Certified correlations of the spin-½ Ising chain with a field along z

Each site n ∈ ℤ has a spin Sₙ of length ½ (ħ = 1), and

H = Σₙ [−SˣₙSˣₙ₊₁ − Sᶻₙ].

Bound the mean of O = SʸₙSʸₙ₊₁, averaged over n, in every ground state, and then other correlations.

Bounds are rounded outwards (lower ones down, upper ones up). Widths come from the printed bounds.

The spectrum of O runs from −0.25 to 0.25. A matrix-product state of bond dimension χ = 8 has energy at most U = −0.53177 per site. A ground state of H is a trial state for H + tΣₙO, so if that operator's energy is at least L(t), then t⟨O⟩ ≥ L(t) − U.

For t = 0.25, that operator is the sum of the translates of

K = −0.4 Sˣ₁Sˣ₂ − 0.2 Sˣ₂Sˣ₃ − 0.4 Sˣ₃Sˣ₄ − 0.05 Sᶻ₁ − 0.45 Sᶻ₂ − 0.45 Sᶻ₃ − 0.05 Sᶻ₄ − 0.05 Sʸ₁Sʸ₂ + 0.35 Sʸ₂Sʸ₃ − 0.05 Sʸ₃Sʸ₄.

The sectors of K begin at −0.550 for even parity under Π(−1)^(s − m) and −0.520 for odd. So ⟨O⟩ ≥ (−0.550 + 0.53177)/0.25 ≥ −0.073.

For t = −0.5, take

K = −0.5 Sˣ₁Sˣ₂ − 0.5 Sˣ₂Sˣ₃ − 0.2 Sᶻ₁ − 0.6 Sᶻ₂ − 0.2 Sᶻ₃ − 0.25 Sʸ₁Sʸ₂ − 0.25 Sʸ₂Sʸ₃.

The sectors of K begin at −0.5122 for even parity and −0.439 for odd. So ⟨O⟩ ≤ (−0.513 + 0.53177)/(−0.5) ≤ −0.037.

Averaged over translations, any state's density matrix on S₁…S₇ has equal marginals on its first and last six spins. Minimizing the energy over all such matrices, at round values of t picked with hindsight from the optimization below, gives:

t | L(t) | ⟨O⟩
−0.2 | −0.52151 | ≤ −0.0513
−0.1 | −0.52648 | ≤ −0.0529
−0.05 | −0.52913 | ≤ −0.0528
0.05 | −0.53475 | ≥ −0.0596
0.1 | −0.53772 | ≥ −0.0595
0.2 | −0.54397 | ≥ −0.0610

With t optimized for each side, and shown rounded, the interval closes as follows. Each row rests on separate certificates, which are not printed. Widths are fractions of the operator's spectral range.

cluster | L(0) | best t (lower, upper) | ⟨O⟩ | width | time
S₁S₂ | −0.560 | 0.98, −0.69 | −0.176 to −0.037 | 28% | 0.2 s
S₁S₂S₃ | −0.5387 | 0.72, −0.55 | −0.078 to −0.039 | 7.8% | 0.03 s
S₁…S₄ | −0.5340 | 0.32, −0.32 | −0.071 to −0.043 | 5.6% | 0.04 s
S₁…S₅ | −0.53254 | 0.19, −0.188 | −0.065 to −0.048 | 3.4% | 0.06 s
S₁…S₆ | −0.53206 | 0.1176, −0.115 | −0.0611 to −0.0512 | 2.0% | 0.1 s
S₁…S₇ | −0.53189 | 0.073, −0.072 | −0.0594 to −0.0530 | 1.3% | 2 s

Without any U, S₁…S₇ allows −0.25 to 0.25; with U = −0.49999 (χ = 1), −0.107 to 0.001.

The same method bounds other means. The last two columns, from the density matrix that gives L(0) and from the trial state, are uncertified.

operator | spectral range | proved on S₁…S₇ | width | at L(0) | trial state
SˣₙSˣₙ₊₁ | 0.5 | 0.0613 to 0.0696 | 1.7% | 0.0654 | 0.0647
Sᶻₙ | 1 | 0.4622 to 0.4705 | 0.83% | 0.4665 | 0.4671
SᶻₙSᶻₙ₊₁ | 0.5 | 0.2298 to 0.2346 | 0.96% | 0.2323 | 0.2328
SʸₙSʸₙ₊₁ | 0.5 | −0.0594 to −0.0530 | 1.3% | −0.0562 | −0.0563
SˣₙSˣₙ₊₂ | 0.5 | 0.021 to 0.032 | 2.2% | 0.026 | 0.025
SᶻₙSᶻₙ₊₂ | 0.5 | 0.2146 to 0.2221 | 1.5% | 0.2184 | 0.2189
SʸₙSʸₙ₊₂ | 0.5 | −0.0106 to −0.0033 | 1.5% | −0.0070 | −0.0068
SˣₙSˣₙ₊₃ | 0.5 | 0.008 to 0.022 | 2.8% | 0.015 | 0.010
SᶻₙSᶻₙ₊₃ | 0.5 | 0.2139 to 0.2216 | 1.5% | 0.2178 | 0.2183